Magnetization steps of spins 1/2 on a polyhedron of 13 triangles and 3 pentagons

All 13 sites have spin s = 1/2. H = Σ J Sᵢ·Sⱼ over 27 bonds:
J = 1 on the path 1–2–…–13, 1–3, 1–4, 1–12, 2–8, 2–12, 3–8, 4–6, 5–10, 5–13, 6–10, 7–9, 7–10, 9–11, 10–13, 11–13
Bound the lowest energy E(S) of each total spin. With M the total Sᶻ, which M are provably the ground state's in H − hM?

Bounds on E(S) are rounded outwards (lower ones down, upper ones up), and the largest ε is rounded up. Gaps, steps and percentages come from the printed numbers.

The polarized state has E(13/2) = 27×0.25 = 6.75. A magnon Σ uᵢS⁻ᵢ lowers this by ε if εuᵢ = Σⱼ J sⱼ(uᵢ − uⱼ). Here Σⱼ J sⱼ is 2 on {1…9,11,12,13} and 3 on {10}, which leads to ε(ε − 1)²(ε − 2)²(ε − 5/2)²(ε − 3)³(ε³ − 7ε² + 14ε − 13/2) = 0. The largest ε is the top root of ε³ − 7ε² + 14ε − 13/2, just under 3.6605. Magnons are bosons whose hard cores and SᶻSᶻ repulsion (J > 0) only raise the energy, so E(13/2 − k) ≥ 6.75 − 3.6605k, and ε is the saturation field.

For S = 5/2, split H − 2.4M into solvable pieces, whose minima add up to a lower bound. S(A) sums the spins on the sites A, and a ⊗ b → c gives the sizes of two spins and of their sum. M′ is a piece's own M:
  0.4 S₅·S₁₃ − 0.4M′ is least at 1/2 ⊗ 1/2 → 0: 0.4×(−0.75) − 0.4×0 = −0.3; likewise S₆·S₇ and S₉·S₁₁
  0.4 S₁₀·S(5,6,7,9,11,13) is least at 1/2 ⊗ 3 → 5/2: 0.4×(−2) = −0.8
  0.5 S(1,2,12)² − 1.2M′ is least at spin 1/2: 0.5×0.75 − 1.2×(1/2) = −0.225; likewise S(1,3,4)² and S(2,3,8)²
  0.5 S(4,5,6)² − 1.2M′ is least at spin 1/2: 0.5×0.75 − 1.2×(1/2) = −0.225; likewise S(7,8,9)² and S(11,12,13)²
  0.3 S(5,10,13)² − 0.8M′ is least at spin 1/2: 0.3×0.75 − 0.8×(1/2) = −0.175; likewise S(6,7,10)² and S(9,10,11)²
Bonds in several pieces get their full J: 0.6 + 0.4 = 1 on 5–10, 5–13 (and bonds equivalent by symmetry). The pieces' fields total 2×1.2 = 2.4 on 1, 2, 3, 4, 8, 12; 1.2 + 0.8 + 0.4 = 2.4 on 5, 6, 7, 9, 11, 13; 3×0.8 = 2.4 on 10. Subtract the squares' s(s+1) terms, 8.775. The sum is −3×0.3 − 0.8 − 3×0.225 − 3×0.225 − 3×0.175 − 8.775 = −12.35, so at M = S, E(S) ≥ −12.35 + 2.4S.

A moment bound minimizes ⟨H⟩ requiring only ⟨O†O⟩ ≥ 0 for spin polynomials O of a given degree, and that S² acts as S(S+1) in the moments used. From degree 2 it also uses two facts about a sector's lowest state: ⟨[H, Sᵢ·Sⱼ×Sₖ]⟩ = 0, and ⟨[O, [H, O]]⟩ ≥ 0 for O = Σ c Sᵢ·Sⱼ. At S = 5/2 the sizes are 17 (<0.1 s) and 397 (0.5 s) moments. Certified bounds on E(S), with the pieces retuned for each S:
S | multiplets | magnons ≥ | pieces ≥ | degree 1 ≥ | degree 2 ≥ | trial ≤
11/2 | 12 | 3.089 | 2.659 | −2.745 | 3.088 | 3.090
9/2 | 65 | −0.571 | −0.370 | −5.345 | 0.020 | 0.265
7/2 | 208 | −4.232 | −3.370 | −7.345 | −2.550 | −2.381
5/2 | 429 | −7.892 | −6.298 | −8.680 | −4.488 | −4.336
3/2 | 572 | −11.553 | −6.750 | −9.561 | −5.663 | −5.254
1/2 | 429 | −15.213 | −6.750 | −9.990 | −6.264 | −5.831

Relative to the spectrum's width, about 6.75 + 5.831 = 12.581, the worst gaps to the trial energies are 75% for magnons (at S = 1/2), 16% for pieces (at S = 5/2), 46% for degree 1 (at S = 11/2) and 3.4% for degree 2 (at S = 1/2).

M = S is lowest wherever its trial energy − hS is below the lower bound − hS′ of every other spin S′. That proves these steps below saturation:
  M = 1/2 between h = 0 and −5.663 + 5.831 = 0.168
  M = 5/2 between h = −4.336 + 5.663 = 1.327 and −2.55 + 4.336 = 1.786
  M = 7/2 between h = −2.381 + 4.488 = 2.107 and 0.02 + 2.381 = 2.401
  M = 9/2 between h = 0.265 + 2.55 = 2.815 and 3.089 − 0.265 = 2.824
  M = 11/2 between h = 3.09 − 0.02 = 3.07 and 6.75 − 3.09 = 3.66
The widest of these, at 11/13 of the full M, spans 16% of the saturation field. The table leaves M = 3/2 undecided.